Bound states of a network with seven attractive vertices and four leads

The wires are BE, CD, FG, GH of length 1; AB, BC, DE, EF, FI, HJ, IJ of length 2. Half-infinite leads start at B (two of them), G and I. A continuous ψ has the energy ∫ψ′² + Σαψ(vertex)², with α = −3 at C, D, F, H and J; α = −2 at B and G; α = 0 at A and E; α = 2 at I. Count the levels λ = −κ² below the continuum, and bound them.

Bounds on λ and κ are rounded outwards (lower ones down, upper ones up), and for the supersolution κ coth κℓ is rounded down and κ/sinh κℓ up. Percentages and factors come from the printed bounds, and are rounded up.

For given vertex values, named after the vertices, the least energy is approached with ψ linear on the wires and nearly constant on the leads:

A²/2 − 3C²/2 − 3D²/2 + 2E² − F² − 3H²/2 + 3I² − 2J² − AB − BC − 2BE − 2CD − DE − EF − 2FG − FI − 2GH − HJ − IJ
= (1/2)(A − B)² − (1/2)(B + C + 2E)² − (C + D − E)² − (1/2)(D + 3E)² + (19/2)(E − F/19)² − (39/38)(F + 38G/39 + 19I/39)² + (38/39)(G − 39H/38 + I/2)² − (48/19)(H − 19I/96 + 19J/96)² + (595/192)(I − 23J/119)² − (240/119)J².

With six negative squares, there are exactly six negative levels.

Cutting every wire at its midpoint lowers all levels, and forcing ψ = 0 at a vertex's neighbours raises the lowest. Either way, each attractive vertex is left at the centre of a star, whose κ solves one equation.

vertex | cut star | pinned star
B | κ[2 + tanh(κ/2) + 2 tanh(κ)] = 2, κ ≤ 0.596 | unbound: Σ1/ℓ = 2 ≥ 2
C, D, H | κ[tanh(κ/2) + tanh(κ)] = 3, κ ≤ 1.803 | κ[coth(κ) + coth(2κ)] = 3, κ ≥ 1.4
F | κ[tanh(κ/2) + 2 tanh(κ)] = 3, κ ≤ 1.305 | κ[coth(κ) + 2 coth(2κ)] = 3, κ ≥ 0.828
G | κ[1 + 2 tanh(κ/2)] = 2, κ ≤ 1.028 | unbound: Σ1/ℓ = 2 ≥ 2
J | κ[2 tanh(κ)] = 3, κ ≤ 1.622 | κ[2 coth(2κ)] = 3, κ ≥ 1.49

So −3.26 ≤ λ₁ ≤ −2.22.

For given vertex values, the least energy plus κ²∫ψ² is a quadratic form. Its matrix Q has the diagonal α + κ×(leads) + Σκ coth κℓ and the off-diagonals −κ/sinh κℓ. At κ = 1.76, (κ coth κℓ, κ/sinh κℓ) is (1.867, 0.625) for ℓ = 1; (1.763, 0.105) for ℓ = 2. Rounded down and applied to (1, 1, 21, 21, 1, 1, 1, 2, 1, 1), Q gives

A: 1.763×1 − 0.105×1 = 1.658
B: 6.913×1 − 0.105×(1 + 21) − 0.625×1 = 3.978
C: 0.630×21 − 0.105×1 − 0.625×21 = 0
D: 0.630×21 − 0.625×21 − 0.105×1 = 0
E: 5.393×1 − 0.625×1 − 0.105×(21 + 1) = 2.458
F: 2.393×1 − 0.105×(1 + 1) − 0.625×1 = 1.558
G: 3.494×1 − 0.625×(1 + 2) = 1.619
H: 0.630×2 − 0.625×1 − 0.105×1 = 0.53
I: 7.286×1 − 0.105×(1 + 1) = 7.076
J: 0.526×1 − 0.105×(2 + 1) = 0.211

Such a positive vector with no negative row (a supersolution) makes Q positive semidefinite, so λ₁ ≥ −3.0976. In general Q has one negative pivot for each level below −κ². Take the pivots from A to J.

At κ = 1.758 they are 1.76, 6.90, 0.625, 0.0026, 0.400, 2.36, 3.32, 0.509, 7.28, 0.499, and at 1.757 the negative one is D's −0.0016, so −3.0906 ≤ λ₁ ≤ −3.0870.
At κ = 1.572 they are 1.58, 6.00, 0.288, −1.32, 4.81, 1.87, 2.75, 0.122, 6.72, 0.0016, and at 1.571 the negative ones are D's −1.3 and J's −0.0035, so −2.4712 ≤ λ₂ ≤ −2.4680.
At κ = 1.425 they are 1.43, 5.30, 0.029, −18.0, 4.38, 1.46, 2.26, −0.199, 6.28, 0.0031, and at 1.424 the negative ones are D's −19, H's −0.20 and J's −3.2×10⁻⁵, so −2.0307 ≤ λ₃ ≤ −2.0277.
At κ = 0.969 they are 1.01, 3.17, −0.721, 0.329, 2.98, 0.288, −1.01, 0.039, −8.12, 0.049, and at 0.968 the negative ones are C's −0.72, G's −1.0, I's −20 and J's −0.18, so −0.9390 ≤ λ₄ ≤ −0.9370.
At κ = 0.85 they are 0.909, 2.63, −0.901, 0.016, −0.051, 2.07, 0.929, −1.71, 4.61, −1.14, and at 0.849 the negative ones are C's −0.90, E's −0.52, G's −1.9, H's −0.46 and J's −1.0, so −0.7225 ≤ λ₅ ≤ −0.7208.
At κ = 0.275 they are 0.549, 0.262, −2.29, −0.999, −0.105, 1.29, −0.432, 0.832, 2.67, −2.17, and at 0.274 the negative ones are C's −2.3, D's −1.0, E's −0.12, G's −0.66, I's −6.2 and J's −0.41, so −0.07563 ≤ λ₆ ≤ −0.07507.

Against those upper bounds, κ² of the deepest cut stars overstates the binding energies by at most 5.4%, 32%, 61%, a factor of 2.9, a factor of 2.4 and a factor of 15, and the supersolution, with κ set just above the numerical ground state's, overstates the first by at most 0.35%.